Ground-space overlaps and the gap of a qubit chain with a matrix-product ground state

On an infinite chain with the states |0⟩, |1⟩, Ω has amplitudes ⋯A(s₁)A(s₂)⋯, where
A(0) = [[0,0,1], [1,0,0], [0,1,0]]
A(1) = [[1,0,0], [0,2,0], [0,0,1]]
In H = Σhᵢ, each h projects 4 adjacent sites on the kernel of their density matrix in Ω. Bound the bulk gap Δ.

All bounds are rounded outwards (lower ones down, upper ones up). Percentages come from the printed bounds.

The entries of A(s₁)A(s₂)A(s₃)A(s₄) give the 4-site states that occur in Ω:
(1,1): |0001⟩ + 2|0010⟩ + |0100⟩ + |1000⟩ + |1111⟩
(1,2): 4|0011⟩ + 2|0101⟩ + |0110⟩ + 2|1001⟩ + |1010⟩ + |1100⟩
(1,3): |0000⟩ + |0111⟩ + |1011⟩ + |1101⟩ + |1110⟩
(2,1): |0000⟩ + |0111⟩ + 2|1011⟩ + 4|1101⟩ + 8|1110⟩
(2,2): 2|0001⟩ + |0010⟩ + |0100⟩ + 2|1000⟩ + 16|1111⟩
(2,3): |0011⟩ + |0101⟩ + |0110⟩ + 2|1001⟩ + 2|1010⟩ + 4|1100⟩
(3,1): |0011⟩ + 2|0101⟩ + 4|0110⟩ + |1001⟩ + 2|1010⟩ + |1100⟩
(3,2): |0000⟩ + 8|0111⟩ + 4|1011⟩ + 2|1101⟩ + |1110⟩
(3,3): |0001⟩ + |0010⟩ + 2|0100⟩ + |1000⟩ + |1111⟩
They span 9 of 16 dimensions. Products of length 4 span all 3×3 matrices and 5 sites have exactly 9 zero-energy states. So on any longer stretch those differ only by their end indices, and Ω is the infinite chain's only one.

Lower bounds. Let εₘ be the least nonzero level of m consecutive terms with open ends. Terms more than 3 apart commute, so their products are ≥ 0, and ‖h‖ ≤ 1. Squaring the block and adding its translates, as Knabe did, then gives Δ ≥ (mεₘ − 3²)/(m − 3), which no length below makes positive. A semidefinite program also finds a γ for which H² − γH splits into positive m-term pieces and positive distant products, so Δ ≥ γ.
m | largest matrix | εₘ ≥ | unknowns in the program | γ | seconds
4 | 43 | 0.0867 | 532 | 0.0133 | 0.2
5 | 86 | 0.0674 | 2420 | 0.0199 | 4
6 | 171 | 0.0552 | – | not run | 0.06
7 | 342 | 0.0479 | – | not run | 0.2
8 | 683 | 0.0429 | – | not run | 2

The transfer map E(X) = ΣA(s)XA(s)ᵀ is [[1,0,1], [1,4,0], [0,1,1]] on X₁₁,X₂₂,X₃₃ and [[2,0,1], [1,2,0], [0,1,1]] on X₁₂,X₂₃,X₃₁ (likewise transposed). From (x³ − 5x² + 8x − 5)²(x³ − 6x² + 9x − 5) = 0 its top eigenvalue is λ = 4.104, with left eigenvector L = diag(1, 3.104, 0.3222) and right R = diag(1, 9.634, 3.104). The next in modulus is 2.755, so the correlation length is 2.51.

Inner products of n-site ground states are entries of Eⁿ, here block by block:
E²: [[1,1,2], [5,16,1], [1,5,1]]; [[4,1,3], [4,4,1], [1,3,1]]
E³: [[2,6,3], [21,65,6], [6,21,2]]; [[9,5,7], [12,9,5], [5,7,2]]
They fix δ = ‖G_XY G_YZ − G_XYZ‖, where G projects on the zero-energy states of adjacent stretches X, Y, Z. Following Fannes, Nachtergaele and Werner, cover the chain by blocks XY of m terms, s = |X| = |Z| sites apart. Each is at least εₘ(1 − G), and those projectors add up to an operator with gap at least 1 − 2δ. Averaging over the s placements gives Δ ≥ (s/m)εₘ(1 − 2δ):
4+3+4 sites: δ ≤ 0.837, no bound
4+4+4 sites: δ ≤ 0.635, no bound
5+4+5 sites: δ ≤ 0.638, no bound
5+5+5 sites: δ ≤ 0.449, Δ ≥ (5/7)·0.0479·0.102 ≥ 0.00348
6+5+6 sites: δ ≤ 0.448, Δ ≥ (6/8)·0.0429·0.104 ≥ 0.00334
Nachtergaele's martingale method instead sorts an excitation by the leftmost site Z at which it leaves the ground space. If YZ has n sites and m terms, X is infinite and δ√n < 1, then Δ ≥ εₘ(1 − δ√n)²/m:
∞+6+1 sites: δ ≤ 0.307, δ√7 ≤ 0.813, Δ ≥ 0.0867·0.187²/4 ≥ 0.000757
∞+7+1 sites: δ ≤ 0.211, δ√8 ≤ 0.597, Δ ≥ 0.0674·0.403²/5 ≥ 0.00218
∞+8+1 sites: δ ≤ 0.144, δ√9 ≤ 0.432, Δ ≥ 0.0552·0.568²/6 ≥ 0.00296
∞+9+1 sites: δ ≤ 0.0981, δ√10 ≤ 0.311, Δ ≥ 0.0479·0.689²/7 ≥ 0.00324
∞+10+1 sites: δ ≤ 0.0667, δ√11 ≤ 0.222, Δ ≥ 0.0429·0.778²/8 ≥ 0.00324

One site has density matrix [[0.071,0], [0,0.929]]. A single mode Σₓe^(ikx)(Oₓ − ⟨O⟩)Ω is orthogonal to Ω, so Δ is at most its energy f/S, where f and S are the Fourier sums over all x of ⟨O₀†HOₓ⟩ and of the connected Cₓ = ⟨O₀†Oₓ⟩. Cₓ and S come from unrounded values. Leaving out each O that repeats a bound:
O | ⟨O⟩ | C₀, C₁, C₂ | f | k | S | Δ ≤
|0⟩⟨0| | 0.0711 | 0.0661, 0.0314, 0.0187 | 0.08235 + 0.001337 cos k + 0.008732 cos 2k − 0.007284 cos 3k | 0 | 0.1828 | 0.466
|0⟩⟨1| | 0 | 0.929, 0.0289, 0.0303 | 1.6177 − 1.4786 cos k − 0.17750 cos 2k + 0.15662 cos 3k | 0 | 1.2869 | 0.0919
|1⟩⟨0| | 0 | 0.0711, 0.0289, 0.0303 | 0.07962 − 0.07077 cos k + 0.006608 cos 2k + 0.01923 cos 3k | 0 | 0.4291 | 0.0809
Optimizing a plane wave of one tensor that replaces the A's on 1, 2, 3, 4, 5, 6 sites (9, 18, 36, 72, 144, 288 parameters, 0.8 s) gives Δ ≤ 0.0231, 0.0230, 0.0229, 0.0229, 0.0229, 0.0229 at k = 0.

So 0.0199 ≤ Δ ≤ 0.0229, a width of 13% of the upper bound. Overlapping blocks reach 15% of the upper bound, and the martingale method 14%.